The magnetization curve of the spin-(½, 1, 1) Heisenberg distorted diamond chain

Each cell n ∈ ℤ has spins aₙ, bₙ and cₙ of lengths ½, 1 and 1 (ħ = 1), and

H = H₀ − h Sᶻ_total, with H₀ = Σₙ [aₙ·bₙ + cₙ·aₙ₊₁ + 2 bₙ·cₙ + 0.75 (aₙ·cₙ + bₙ·aₙ₊₁)].

Bound M, the ground state's Sᶻ per cell, for h ≥ 0.

Bounds on energies, M and h are rounded outwards (lower ones down, upper ones up). Widths come from the printed bounds.

Let e(h) be the ground-state energy per cell. At h = 2.8, the translates of

K = a₂·b₂ + c₁·a₂ + b₁·c₁ + b₂·c₂ + 0.75 a₂·c₂ + 0.75 b₁·a₂ − 2.8 aᶻ₂ − 1.25 bᶻ₁ − 1.55 bᶻ₂ − 1.5 cᶻ₁ − 1.3 cᶻ₂

add up to H. The lowest sectors of K begin at −5.42951 for total Sᶻ = ½ (35 states), −5.428 for 3/2 (26), −5.358 for 5/2 (14) and −4.654 for 7/2 (5). So e(2.8) ≥ −5.4296.

Below, L ≤ e comes in the same way from clusters of up to seven spins, with the best added operator that cancels between translates. These are separate certificates, which are not printed, and L(2.8) = −5.42115 improves on the bound from K. A matrix-product state with ⟨H₀⟩ ≤ ε and magnetization m (both rounded safely) gives e ≤ U = ε − hm, rounded up. Reversing all spins shows that M ≥ 0 for h > 0. A ground state at h is a trial state at h′, so (h′ − h)M ≤ U(h) − L(h′), and the best h′ on each side gives the last column. A cluster certificate proves M = 2.5 for h > 4.920.

h | ε | m | U | L | proved M
0 | −4.1578 | 0 | −4.1578 | −4.185 | within ±0.17
0.4 | −4.021 | 0.5 | −4.221 | −4.2234 | 0.09 to 0.51
0.8 | −4.02103 | 0.5 | −4.42103 | −4.42114 | 0.4940 to 0.5001
1.2 | −4.02103 | 0.5 | −4.62103 | −4.62112 | 0.49972 to 0.50007
1.6 | −4.02103 | 0.5 | −4.82103 | −4.82111 | 0.49986 to 0.50010
2 | −4.02103 | 0.5 | −5.02103 | −5.02111 | 0.49990 to 0.50015
2.4 | −4.02103 | 0.5 | −5.22103 | −5.22111 | 0.49993 to 0.50030
2.8 | −4.02103 | 0.5 | −5.42103 | −5.42115 | 0.49 to 1.30
3.2 | −1.1395 | 1.5 | −5.9395 | −5.93967 | 1.29 to 1.51
3.6 | −1.1395 | 1.5 | −6.5395 | −6.53962 | 1.49957 to 1.50005
4 | −1.1395 | 1.5 | −7.1395 | −7.13959 | 1.49978 to 1.50008
4.4 | −1.1395 | 1.5 | −7.7395 | −7.73957 | 1.49985 to 1.50015
4.8 | −1.1395 | 1.5 | −8.3395 | −8.33956 | 1.49 to 2.28
5.2 | 3.75 | 2.5 | −9.25 | −9.25 | 2.5

The trial energy −4.02103 − 0.5h exceeds L(0.8) by at most 0.00011 and L(2.8) by at most 0.00012, so 0.5 − 0.00011/(h − 0.8) ≤ M ≤ 0.5 + 0.00012/(2.8 − h) in between. For 1 ≤ h ≤ 2.2, this keeps M within 0.49945 to 0.50020, where 1/2 is 1/5 of saturation. The trial state at h = 0.8 has, averaged over n, ⟨aᶻₙ⟩ = 0.489, ⟨bᶻₙ⟩ = 0.005, ⟨cᶻₙ⟩ = 0.005, ⟨aₙ·bₙ⟩ = −0.085, ⟨cₙ·aₙ₊₁⟩ = −0.085, ⟨bₙ·cₙ⟩ = −1.989, ⟨aₙ·cₙ⟩ = 0.085 and ⟨bₙ·aₙ₊₁⟩ = 0.085.

The trial energy −1.1395 − 1.5h exceeds L(3.2) by at most 0.00017 and L(4.8) by at most 0.00006, so 1.5 − 0.00017/(h − 3.2) ≤ M ≤ 1.5 + 0.00006/(4.8 − h) in between. For 3.6 ≤ h ≤ 4.4, this keeps M within 1.49957 to 1.50015, where 3/2 is 3/5 of saturation. The trial state at h = 3.2 has, averaged over n, ⟨aᶻₙ⟩ = 0.493, ⟨bᶻₙ⟩ = 0.503, ⟨cᶻₙ⟩ = 0.503, ⟨aₙ·bₙ⟩ = 0.188, ⟨cₙ·aₙ₊₁⟩ = 0.188, ⟨bₙ·cₙ⟩ = −0.986, ⟨aₙ·cₙ⟩ = 0.304 and ⟨bₙ·aₙ₊₁⟩ = 0.304.

At h = 1.6, the rows 0.8 and 2.8 give (−4.42114 + 4.82103)/0.8 ≤ M ≤ (−4.82103 + 5.42115)/1.2. That interval depends on the cluster (a run of sites in the order a₁, b₁, c₁, a₂, …) as follows.

best of up to three clusters of each length, by the sum of both L | L(0.8) | L(2.8) | M(1.6) | width, as a part of saturation | time
a₁…a₂ | −4.426 | −5.468 | 0.493 to 0.540 | 1.9% | 0.1 s
a₁…b₂ | −4.4223 | −5.436 | 0.498 to 0.513 | 0.60% | 0.2 s
a₁…c₂ | −4.42167 | −5.4224 | 0.4992 to 0.5012 | 0.080% | 0.8 s
first table (up to 7 spins) | −4.42114 | −5.42115 | 0.49986 to 0.50010 | 0.0096% | 5 s

The rounded table can't prove an exactly flat plateau, but it limits how wide one can be. A state of magnetization M has ⟨H₀⟩ ≥ L + hM for every row of the first table. To be a ground state it must lie at or below every trial energy, which is possible only between the fields listed here for chosen values of M.

M | ⟨H₀⟩ ≥ | lowest h | highest h
1/2 | −4.02111 | (−4.02111 + 4.1578)/0.5 ≥ 0.27 | (−1.1395 + 4.02111)/(1.5 − 0.5) ≤ 2.89
3/2 | −1.13956 | (−1.13956 + 4.02103)/(1.5 − 0.5) ≥ 2.88 | (3.75 + 1.13956)/(2.5 − 1.5) ≤ 4.89